Moments of a positive wave function for a sextic potential in three dimensions

(a) A particle in three dimensions has H = −∇² + V with V = r⁶ + 2r⁴ + 4r² (ħ²/2m = 1). E₀ is its lowest energy with angular momentum ℓ = 2. Enclose E₀ by the method of Handy and Bessis, with no trial state.
(b) As in (a), with ℓ = 3.

Bounds are rounded outwards (lower ones down, upper ones up). Gaps and percentages come from the rounded numbers as printed.

(a) Writing ψ = r²Yf(r), with Y a spherical harmonic, makes f a radial function in 7 dimensions, with ∇²f = f″ + 6f′/r and weight r⁶.

The lowest eigenfunction f is positive, so μₙ = (r²ⁿ e^(−r⁴/4 − r²/2), f) are moments of a positive measure; set μ₀ = 1. Moving H onto the test function gives Eμₙ = (H(r²ⁿ e^(−r⁴/4 − r²/2)), f), which fixes each next moment.

Eμ₀ = 7μ₀ + 12μ₁ gives μ₁ = (E − 7)/12. Now μ₁ ≥ 0, that is E ≥ 7.

Eμ₁ = −14μ₀ + 11μ₁ + 16μ₂ gives μ₂ = (E² − 18E + 245)/192. By Cauchy–Schwarz, μ₀μ₂ − μ₁² ≥ 0, that is −E² + 2E + 539 ≥ 0. Its real zeros are near −22.2 and 24.238. It is negative for E ≥ 24.3, so E₀ < 24.3.

Eμ₂ = −36μ₁ + 15μ₂ + 20μ₃ gives μ₃ = (E³ − 33E² + 1091E − 7707)/3840. By Cauchy–Schwarz, μ₁μ₃ − μ₂² ≥ 0, that is −E⁴ + 20E³ + 1218E² − 17276E − 84329 ≥ 0. Its real zeros are near −32.1, −3.89, 17.511 and 38.5. It is negative on [7, 17.5], so E₀ > 17.5.

So 17.5 ≤ E₀ ≤ 24.3, a gap of 33% of the height above the bottom of the well. Numerically (uncertified) E₀ ≈ 20.59. On the same scale the lower bounds 7.0 and 17.5 miss it by 66% and 15%, and the upper by 18%.

(b) Writing ψ = r³Yf(r), with Y a spherical harmonic, makes f a radial function in 9 dimensions, with ∇²f = f″ + 8f′/r and weight r⁸.

Eμ₀ = 9μ₀ + 14μ₁ gives μ₁ = (E − 9)/14. Now μ₁ ≥ 0, that is E ≥ 9.

Eμ₁ = −18μ₀ + 13μ₁ + 18μ₂ gives μ₂ = (E² − 22E + 369)/252. By Cauchy–Schwarz, μ₀μ₂ − μ₁² ≥ 0, that is −E² + 4E + 927 ≥ 0. Its real zeros are near −28.5 and 32.512. It is negative for E ≥ 32.6, so E₀ < 32.6.

Eμ₂ = −44μ₁ + 17μ₂ + 22μ₃ gives μ₃ = (E³ − 39E² + 1535E − 13401)/5544. By Cauchy–Schwarz, μ₁μ₃ − μ₂² ≥ 0, that is −E⁴ + 26E³ + 1766E² − 33174E − 206145 ≥ 0. Its real zeros are near −38.5, −5.00, 22.961 and 46.6. It is negative on [9, 22.9], so E₀ > 22.9.

So 22.9 ≤ E₀ ≤ 32.6, a gap of 35% of the height above the bottom of the well. Numerically (uncertified) E₀ ≈ 27.91. On the same scale the lower bounds 9.0 and 22.9 miss it by 68% and 18%, and the upper by 17%.